Is there a gap in a four-state chain with the moves 03 ↔ 12, 21 ↔ 30 and 23 ↔ 32?

Each site of an infinite chain has the states |0⟩, |1⟩, |2⟩, |3⟩, and H = Σhᵢ, where hᵢ acts on 2 consecutive sites as P₁ + P₂ + P₃ + 2P₄, with orthogonal projectors on
P₁: |03⟩ − 2|12⟩
P₂: 3|21⟩ − |30⟩
P₃: |23⟩ − 2|32⟩
P₄: the span of |02⟩, |13⟩
Bound Δ, the infimum of the positive spectrum over all finite defects and domain walls between zero-energy states.

All bounds are rounded outwards (lower ones down, upper ones up). The percentage width comes from the printed bounds.

The moves conserve the counts N(1) − N(2) and N(1) + N(3). Up to period 3, the repeating patterns on which no term acts are 0, 1, 2, 3, 01, 001 and 011.

Upper bounds. H maps a finite defect in such patterns only to other shapes and positions of it, and any positive level among these is at least Δ. A search of hundreds of defects for low levels gave these examples:
- …000 33 111…, …000 123 111…, …000 132 111… and …000 1330 111… form a closed class, which stays in place. On it 10H = [[2,−4,0,0], [−4,10,−4,0], [0,−4,37,−3], [0,0,−3,21]]. Here the lowest level is at most 0.02764, a root of 25x⁴ − 175x³ + 363x² − 227x + 6.
- …000 333 111…, …000 1233 111…, …000 1323 111…, …000 1332 111… and …000 13330 111… form a closed class, which stays in place. On it 10H = [[2,−4,0,0,0], [−4,10,−4,0,0], [0,−4,30,−4,0], [0,0,−4,37,−3], [0,0,0,−3,21]]. Here the lowest level is at most 0.02598.
- …000 3333 111…, …000 12333 111…, …000 13233 111…, …000 13323 111…, …000 13332 111… and …000 133330 111… form a closed class, which stays in place. On it 10H = [[2,−4,0,0,0,0], [−4,10,−4,0,0,0], [0,−4,30,−4,0,0], [0,0,−4,30,−4,0], [0,0,0,−4,37,−3], [0,0,0,0,−3,21]]. Here the lowest level is at most 0.025946.

On 3 sites, h₁+h₂ splits the strings on which it acts into connected classes:
002 (and 9 more with this spectrum): 2
003 012 (and 3 more with this spectrum): [[1,−2], [−2,4]]/5, eigenvalues 0, 1
021 030 120 (and 1 more with this spectrum): [[29,−3,0], [−3,3,−4], [0,−4,8]]/10, characteristic polynomial 50x³ − 200x² + 159x − 8, eigenvalues 0.0539, 1.01, 2.94
023 032 122: [[11,−2,0], [−2,5,−2], [0,−2,4]]/5, characteristic polynomial 25x³ − 100x² + 111x − 32, eigenvalues 0.451, 1.22, 2.33
031 121 130 (and 1 more with this spectrum): [[2,−4,0], [−4,17,−3], [0,−3,21]]/10, characteristic polynomial 25x³ − 100x² + 102x − 9, eigenvalues 0.0973, 1.62, 2.28
033 123 132: [[1,−2,0], [−2,5,−2], [0,−2,14]]/5, characteristic polynomial 25x³ − 100x² + 81x − 2, eigenvalues 0.0255, 1.09, 2.89
221 230 320: [[9,−3,0], [−3,3,−4], [0,−4,8]]/10, characteristic polynomial x(50x² − 100x + 49), eigenvalues 0, (10 − √2)/10, (10 + √2)/10
223 232 322 (and 1 more with this spectrum): [[1,−2,0], [−2,5,−2], [0,−2,4]]/5, eigenvalues 0, 3/5, 7/5
231 321 330: [[2,−4,0], [−4,17,−3], [0,−3,1]]/10, characteristic polynomial x(25x² − 50x + 7), eigenvalues 0, (5 − 3√2)/5, (5 + 3√2)/5

Lower bounds. Let εₘ be the least nonzero level of m consecutive terms with open ends. Terms more than 1 apart commute, so their products are ≥ 0, and ‖h‖ ≤ 2. Squaring the block and adding its translates, as Knabe did, then gives Δ ≥ (mεₘ − 2)/(m − 1), which no length below makes positive. More flexibly, a semidefinite program makes Σᵢⱼhᵢhⱼ/(m − |i − j|) − γΣhᵢ/m + Y⊗1 − 1⊗Y ≥ 0 on the block, where Y acts on the excited states of m − 1 terms, within each class of strings that they connect. Over all translates Y cancels and only distant products are missing, so H² ≥ γH and Δ ≥ γ.
m | largest matrix | εₘ ≥ | in the class of | unknowns in Y | γ | seconds
2 | 3 | 0.0254 | 033 | 5 | fails (≈ −1.0) | 0.03
3 | 6 | 0.0254 | 0033 | 62 | fails (≈ −0.071) | 0.07
4 | 10 | 0.0254 | 00033 | 442 | 0.0248 | 1
5 | 20 | 0.0254 | 000033 | 2870 | 0.025929 | 7

What mattered at m = 4. Each version of that inequality is limited by a worst block state (uncertified), whose products at distance 0, 1, … add up to about the best γ, in units of its energy. With Y = 0 it has ≈0, ≈0, 39, 61% of its energy on successive terms (averaged over degenerate states), whereas Y forces equal shares.
version | % of its energy in the leading parts of h | products by distance | γ
Y = 0 | P₃: 61, P₄: 30, P₁: 9 | 1.302, −1.695, ≈0, ≈0 | none
no products beyond distance 1 | P₂: 60, P₄: 27, P₁: 13, the rest: <1 | 1.267, −1.675 | none
full | P₃: 65, P₄: 23, P₁: 11, P₂: 1 | 1.2331, −1.2609, 0.0514, 0.0012 | 0.0248

So 0.025929 ≤ Δ ≤ 0.025946, a width of 0.066% of the upper bound.